Spin conditions in density-matrix bounds: SiCl₂ with Si–Cl at 3 Å, (8e, 7o)

The model geometry is C2v, with these bond lengths in Å: each Si–Cl 2.09. Angle: Cl1–Si–Cl2 101°. From there Si–Cl1 and Si–Cl2 are set to 3 Å, the pieces moving rigidly. H is the Coulomb Hamiltonian of 8 electrons in the 7 natural orbitals of a CASSCF/cc-pVDZ solution, averaged equally over ³B₂ and ¹A₁, with 20 inner orbitals (10 a₁, 1 a₂, 2 b₁, 7 b₂) kept full. This finite model is defined by its integrals in double precision, and its lower bounds say nothing about the continuum.

Orbitals (C2v labels; main atomic weights):
1 (b₁): π(Si–Cl); Cl 3p 94%
2 (b₂): σ(Si–Cl); Cl 3p 82%, Si 3p 18%
3 (a₁): nonbonding; Cl 3p 76%, Si 3p 20%
4 (a₂): nonbonding π; Cl 3p 100%
5 (b₁): Si 3pπ
6 (a₁): on Si; Si 3p 78%, Cl 3p 18%
7 (b₂): on Si; Si 3p 78%, Cl 3p 19%

The determinant Φ with occupations |2221100⟩ and unpaired spins up lies at −1207.7323 hartree. E is H's lowest triplet eigenvalue, in millihartree (mEh) from there, and −E will be called the correlation energy. How much does each way of imposing the spin tighten the lower bound, and can the bounds order the triplet and the singlet of this H?

Energy bounds are rounded outwards (lower ones down, upper ones up), unless marked ≈. The gaps and percentages that follow come from the printed numbers.

⟨H⟩ is linear in the one- and two-electron density matrices (the moments), so its minimum under conditions that every state obeys is a lower bound, here certified in interval arithmetic. The minimizing moments are called the optimum. With annihilators a, occupations n = a†a and their total N, ⟨B†B⟩ ≥ 0 for any linear combination B of monomials aa (D), a†a† (Q) or a†a (G). For aaa (T1) or a†aa (T2), the three-electron terms cancel in ⟨B†B + BB†⟩ ≥ 0. T2′ is ⟨B†B + CC†⟩ ≥ 0, where C is of type a†aa and B adds single annihilators to it.

Full CI (150 ³B₂ functions) gives a state Ψ with the leading weights |2221100⟩ 0.784, |1212101⟩ 0.074, |1122110⟩ 0.056, |2211110⟩ 0.016, |2121101⟩ 0.010, |2111111⟩ 0.0085 and occupations 1.831, 1.877, 1.849, 1.161, 1.007, 0.130, 0.144. Another triplet lies only about 3.3 mEh higher, so an optimum may resemble a mixture of states more than Ψ. Ψ proves E ≤ −97.500 and is numerically exact, so a lower bound's gap to that is its own slack. The lowest singlet (¹A₁, led by |2222000⟩ 0.780, |2212010⟩ 0.043) is at most −155.032, the lowest quintet (⁵A₁, led by |1212110⟩ 0.378, |2121110⟩ 0.297) is at most −3.5 and the lowest septet (⁷B₁, led by |1211111⟩ 0.915, |1111112⟩ 0.085) is at most 324.0.

With only ⟨X(N − 8)⟩ = 0, for X = 1 or a†a, every spin is admitted, so the singlet caps the bound at −155.032. ⟨X(S_z − 1)⟩ = 0 admits every S ≥ 1. ⟨S²⟩ = 2 on spin-averaged moments admits mixtures, such as 2/3 singlet and 1/3 quintet (2/3×0 + 1/3×6 = 2). Those trial states give 2/3×(−155.032) + 1/3×(−3.5) ≈ −104.5, which is below E and caps that bound. One can also fix ⟨S²⟩ together with any S_z of the triplet. In the top component, S_z = 1, which is Ψ's and has 5 ↑ and 3 ↓ electrons, ⟨S₋S₊⟩ = 2 − 1×2 = 0, so ⟨XS₊⟩ = 0 as well.

Lower bounds on E, with gaps over the correlation energy:
imposed | moments | DQG | DQG+T1 | DQG+T1+T2′ | seconds | ⟨S²⟩ at DQG
no spin | 197 | −157.4 (61%) | −156.3 (60%) | −155.3 (59%) | 0.06/0.1/0.6 | 0.01
S², averaged | 197 | −122.9 (26%) | −116.58 (20%) | −113.65 (17%) | 0.05/0.1/0.5 | 2.00
S_z = 1 alone | 483 | −100.77 (3.4%) | −98.905 (1.4%) | −97.657 (0.16%) | 0.2/0.4/2.4 | 2.02
S², S_z = 0 | 483 | −122.9 (26%) | −116.48 (19%) | −113.19 (16%) | 0.2/0.3/1.9 | 2.00
S², S_z = 1, S₊ | 483 | −100.35 (2.9%) | −98.805 (1.3%) | −97.633 (0.14%) | 0.2/0.4/2.5 | 2.00

The top component closes 89% of the averaged DQG gap. In a true triplet, the projection theorem gives that component's n↑, n↓ = n/2 ± 1/2 ⟨s·S⟩ for an orbital with occupation n and spin s. At the DQG optima (uncertified):
orbital | n↑, n↓ in Ψ | top component | averaged n | averaged ⟨s·S⟩ | implied n↑, n↓
1 | 1.000, 0.832 | 0.999, 0.843 | 1.769 | 0.309 | 1.039, 0.730
2 | 0.935, 0.942 | 0.933, 0.936 | 1.765 | 0.196 | 0.981, 0.785
3 | 0.920, 0.929 | 0.919, 0.903 | 1.704 | 0.264 | 0.984, 0.720
4 | 1.000, 0.161 | 0.999, 0.183 | 1.786 | 0.299 | 1.043, 0.744
5 | 0.994, 0.013 | 0.979, 0.015 | 0.546 | 0.675 | 0.611, −0.065
6 | 0.071, 0.059 | 0.083, 0.058 | 0.245 | 0.171 | 0.208, 0.037
7 | 0.080, 0.064 | 0.088, 0.061 | 0.185 | 0.088 | 0.137, 0.049
No triplet has n₁↑ = 1.039, n₄↑ = 1.043 or n₅↓ = −0.065.

With S_z = 1 alone, the DQG optimum breaks ⟨XS₊⟩ = 0 for X = a†₅↓a₅↑.
term of XS₊ | Ψ | that optimum
a†₁↑a†₅↓a₅↑a₁↓ | 0.000 | 0.000
a†₂↑a†₅↓a₅↑a₂↓ | −0.004 | −0.005
a†₃↑a†₅↓a₅↑a₃↓ | −0.004 | 0.004
a†₄↑a†₅↓a₅↑a₄↓ | 0.000 | 0.000
n₅↓ − n₅↑n₅↓ | 0.005 | 0.016
a†₅↓a†₆↑a₆↓a₅↑ | 0.001 | 0.002
a†₅↓a†₇↑a₇↓a₅↑ | 0.002 | −0.002
sum | 0.000 | 0.015

Even in the top component, the DQG optimum violates T1, for example on orbitals 1 [π(Si–Cl)], 3 [nonbonding] and 4 [nonbonding π]. For B = a₄↓a₃↓a₁↓ (braces are anticommutators), {B†, B} = n₁↓n₃↓n₄↓ + (1−n₁↓)(1−n₃↓)(1−n₄↓) = 1 − n₁↓ − n₃↓ − n₄↓ + n₁↓n₃↓ + n₁↓n₄↓ + n₃↓n₄↓ has the mean 0.002 in Ψ, but −0.009 in that optimum. Alone, this inequality gives E ≥ −100.28, closing 2.5% of the gap.

There too, the DQG optimum violates T2, for example on orbitals 1 [π(Si–Cl)], 2 [σ(Si–Cl)], 3 [nonbonding], 4 [nonbonding π] and 7 [on Si]. Take B₁ = a†₄↓a₃↑a₂↓ and B₂ = a†₁↓a₇↑a₂↓.
rounded mean of | Ψ | DQG
{B₁†, B₁} = n₂↓n₃↑(1−n₄↓) + (1−n₂↓)(1−n₃↑)n₄↓ = n₄↓ + n₂↓n₃↑ − n₂↓n₄↓ − n₃↑n₄↓ | 0.813 | 0.831
{B₂†, B₂} = (1−n₁↓)n₂↓n₇↑ + n₁↓(1−n₂↓)(1−n₇↑) | 0.066 | 0.044
{B₁†, B₂} = −[n₂↓ + (1−n₂↓)]a†₁↓a†₃↑a₇↑a₄↓ = −a†₁↓a†₃↑a₇↑a₄↓ | −0.197 | −0.202
In the last column the cross term's size exceeds the Cauchy–Schwarz limit √(0.831×0.044) = 0.191. For B = B₁ + 4B₂, ⟨B†B + BB†⟩ = 0.831 + 16×0.044 − 8×0.202 = −0.081, against 0.293 in Ψ. Alone, this 2×2 block gains next to nothing.

With averaged moments, the DQG optimum violates T1, for example on orbitals 1 [π(Si–Cl)] and 5 [Si 3pπ]. For B = a₅↓a₅↑a₁↑, {B†, B} = n₁↑n₅↑n₅↓ + (1−n₁↑)(1−n₅↑)(1−n₅↓) = 1 − n₁↑ − n₅↑ − n₅↓ + n₁↑n₅↑ + n₁↑n₅↓ + n₅↑n₅↓ has the mean 0.004 in the averaged Ψ, but −0.019 in that optimum.

The singlet is bounded with averaged moments and ⟨S²⟩ = 0. With the top component's bounds and the two trial energies, that encloses its height above the triplet.
conditions | singlet ≥ | at least | at most
DQG | −157.20 | −157.20 − (−97.500) = −59.700 | −155.032 − (−100.35) = −54.682
DQG+T1 | −156.283 | −156.283 − (−97.500) = −58.783 | −155.032 − (−98.805) = −56.227
DQG+T1+T2′ | −155.220 | −155.220 − (−97.500) = −57.720 | −155.032 − (−97.633) = −57.399
DQG proves that the singlet is the lower of the two in these orbitals, and the last rung pins the splitting to a width of 0.321, or 0.56% of the trial energies' difference.